Six particles on a line with contact forces, of masses 1, 1, 1, 1, 1 and ∞

In the 1D continuum (ħ = 1), six particles with masses 1, 1, 1, 1, 1 and ∞ have
H = p₁²/2 + p₂²/2 + p₃²/2 + p₄²/2 + p₅²/2 − 2δ(x₁₂) − 2δ(x₁₃) − 2δ(x₁₄) − δ(x₁₅) − δ(x₁₆) − 2δ(x₂₃) − 2δ(x₂₄) − δ(x₂₅) − δ(x₂₆) − 2δ(x₃₄) − δ(x₃₅) − δ(x₃₆) − δ(x₄₅) − δ(x₄₆) − 2δ(x₅₆).
E is the bottom of the spectrum, with particle 6 fixed, with no exchange symmetry imposed. Here xᵢⱼ = xᵢ − xⱼ.

Final and intermediate bounds are rounded outwards (lower ones down, upper ones up). Percentage gaps come from the printed bounds.

1. Pairs. If the momentum k is conjugate to a separation x, the lowest level of ak² − gδ(x) is −g²/(4a). A sum of such terms is at least the sum of their minima, and repulsions can be dropped. If each particle splits its kinetic energy equally among its pairs, they get a = 0.2, 0.2, 0.2, 0.2, 0.1, 0.2, 0.2, 0.2, 0.1, 0.2, 0.2, 0.1, 0.2, 0.1, 0.1, and E ≥ −(6·4/0.2 + 4/0.2 + 4/0.1 + 4/0.1)/4 = −55.

2. Local energy. The kinks of ψ = exp(−(1/2)(2|x₁₂| + 2|x₁₃| + 2|x₁₄| + |x₁₅| + 2|x₁₆| + 2|x₂₃| + 2|x₂₄| + |x₂₅| + 2|x₂₆| + 2|x₃₄| + |x₃₅| + 2|x₃₆| + |x₄₅| + 2|x₄₆| + 4|x₅₆|)) cancel every δ. With the particles in a given order, ψ decays along each gap at a rate that sums the coefficients across it. Let Q = Σ (change of rate at a particle)²/(its mass). With rates in units of 1/2, Hψ/ψ = −(1/8)Q. Up to symmetry the orders are
123456: rates 9, 14, 15, 12, 12; Q = 9² + 5² + 1² + 3² = 116
123465: rates 9, 14, 15, 12, 8; Q = 9² + 5² + 1² + 3² + 8² = 180
123546: rates 9, 14, 15, 17, 12; Q = 9² + 5² + 1² + 2² + 5² = 136
123564: rates 9, 14, 15, 17, 9; Q = 9² + 5² + 1² + 2² + 9² = 192
123645: rates 9, 14, 15, 15, 8; Q = 9² + 5² + 1² + 7² + 8² = 220
123654: rates 9, 14, 15, 15, 9; Q = 9² + 5² + 1² + 6² + 9² = 224
125346: rates 9, 14, 18, 17, 12; Q = 9² + 5² + 4² + 1² + 5² = 148
125364: rates 9, 14, 18, 17, 9; Q = 9² + 5² + 4² + 1² + 9² = 204
125634: rates 9, 14, 18, 14, 9; Q = 9² + 5² + 4² + 5² + 9² = 228
126345: rates 9, 14, 18, 15, 8; Q = 9² + 5² + 3² + 7² + 8² = 228
126354: rates 9, 14, 18, 15, 9; Q = 9² + 5² + 3² + 6² + 9² = 232
152346: rates 9, 15, 18, 17, 12; Q = 9² + 6² + 3² + 1² + 5² = 152
152364: rates 9, 15, 18, 17, 9; Q = 9² + 6² + 3² + 1² + 9² = 208
162345: rates 9, 17, 18, 15, 8; Q = 9² + 1² + 3² + 7² + 8² = 204
512346: rates 8, 15, 18, 17, 12; Q = 8² + 7² + 3² + 1² + 5² = 148
By Barta's inequality the worst order, 126354, gives E ≥ −(1/8)·232 = −29.

3. The same ψ as a trial state. An order's weight is its relative multiplicity (1 unless marked) over the product of its rates:
Σ weights = 1/272160 + 1/181440 + 1/385560 + 1/289170 + 1/226800 + 1/255150 + 1/462672 + 1/347004 + 1/285768 + 1/272160 + 1/306180 + 1/495720 + 1/371790 + 1/330480 + 1/440640 ≤ 0.000049052,
Σ weights·Q = 116/272160 + 180/181440 + 136/385560 + 192/289170 + 220/226800 + 224/255150 + 148/462672 + 204/347004 + 228/285768 + 228/272160 + 232/306180 + 152/495720 + 208/371790 + 204/330480 + 148/440640 ≥ 0.0094032,
so E ≤ −(1/8)·0.0094032/0.000049052 ≤ −23.96.

Result: −29 ≤ E ≤ −23.96. Relative to the trial state's total binding, 23.96, the gaps are 130% (equal shares) and 21.0% (local energy). Orders equivalent to 126354 hold 6.7% of ψ², and those equivalent to 123465, with the largest weight, hold 11.2%.

Second case. Six particles with masses 1, 1, 1, 1, 1 and ∞ have
H = p₁²/2 + p₂²/2 + p₃²/2 + p₄²/2 + p₅²/2 − δ(x₁₂) − δ(x₁₃) − δ(x₁₄) − 2δ(x₁₅) − δ(x₂₃) − δ(x₂₄) − 2δ(x₂₅) − δ(x₃₄) − 2δ(x₃₅) − 2δ(x₄₅) − 2δ(x₅₆).

1. Pairs. If each particle splits its kinetic energy equally among its attractive pairs, they get a = 1/4, 1/4, 1/4, 0.225, 1/4, 1/4, 0.225, 1/4, 0.225, 0.225, 0.1, and E ≥ −(6/(1/4) + 4·4/0.225 + 4/0.1)/4 = −304/9 ≥ −33.78.

2. Local energy. The kinks of ψ = exp(−(1/2)(|x₁₂| + |x₁₃| + |x₁₄| + 2|x₁₅| + |x₂₃| + |x₂₄| + 2|x₂₅| + |x₃₄| + 2|x₃₅| + 2|x₄₅| + 4|x₅₆|)) cancel every δ. With rates in units of 1/2, Hψ/ψ = −(1/8)Q. Up to symmetry the orders are
123456: rates 5, 8, 9, 8, 4; Q = 5² + 3² + 1² + 1² + 4² = 52
123465: rates 5, 8, 9, 8, 12; Q = 5² + 3² + 1² + 1² + 12² = 180
123546: rates 5, 8, 9, 9, 4; Q = 5² + 3² + 1² + 5² = 60
123564: rates 5, 8, 9, 9, 5; Q = 5² + 3² + 1² + 5² = 60
123645: rates 5, 8, 9, 13, 12; Q = 5² + 3² + 1² + 1² + 12² = 180
123654: rates 5, 8, 9, 13, 5; Q = 5² + 3² + 1² + 8² + 5² = 124
125346: rates 5, 8, 12, 9, 4; Q = 5² + 3² + 4² + 3² + 5² = 84
125364: rates 5, 8, 12, 9, 5; Q = 5² + 3² + 4² + 3² + 5² = 84
125634: rates 5, 8, 12, 8, 5; Q = 5² + 3² + 4² + 3² + 5² = 84
126345: rates 5, 8, 12, 13, 12; Q = 5² + 3² + 1² + 1² + 12² = 180
126354: rates 5, 8, 12, 13, 5; Q = 5² + 3² + 1² + 8² + 5² = 124
152346: rates 5, 13, 12, 9, 4; Q = 5² + 8² + 1² + 3² + 5² = 124
152364: rates 5, 13, 12, 9, 5; Q = 5² + 8² + 1² + 3² + 5² = 124
162345: rates 5, 9, 12, 13, 12; Q = 5² + 3² + 1² + 1² + 12² = 180
512346: rates 12, 13, 12, 9, 4; Q = 12² + 1² + 1² + 3² + 5² = 180
By Barta's inequality a worst order, 123465, gives E ≥ −(1/8)·180 = −22.5.

3. The same ψ as a trial state.
Σ weights = 1/11520 + 1/34560 + 1/12960 + 1/16200 + 1/56160 + 1/23400 + 1/17280 + 1/21600 + 1/19200 + 1/74880 + 1/31200 + 1/28080 + 1/35100 + 1/84240 + 1/67392 = 7/11520 ≤ 0.00060764,
Σ weights·Q = 52/11520 + 180/34560 + 60/12960 + 60/16200 + 180/56160 + 124/23400 + 84/17280 + 84/21600 + 84/19200 + 180/74880 + 124/31200 + 124/28080 + 124/35100 + 180/84240 + 180/67392 = 847/14400 ≥ 0.058819,
so E ≤ −(1/8)·0.058819/0.00060764 ≤ −12.09.

Result: −22.5 ≤ E ≤ −12.09. Relative to the trial state's total binding, 12.09, the gaps are 179% (equal shares) and 86.1% (local energy). Orders equivalent to 123465 hold 4.8% of ψ², and those equivalent to 123456, with the largest weight, hold 14.3%.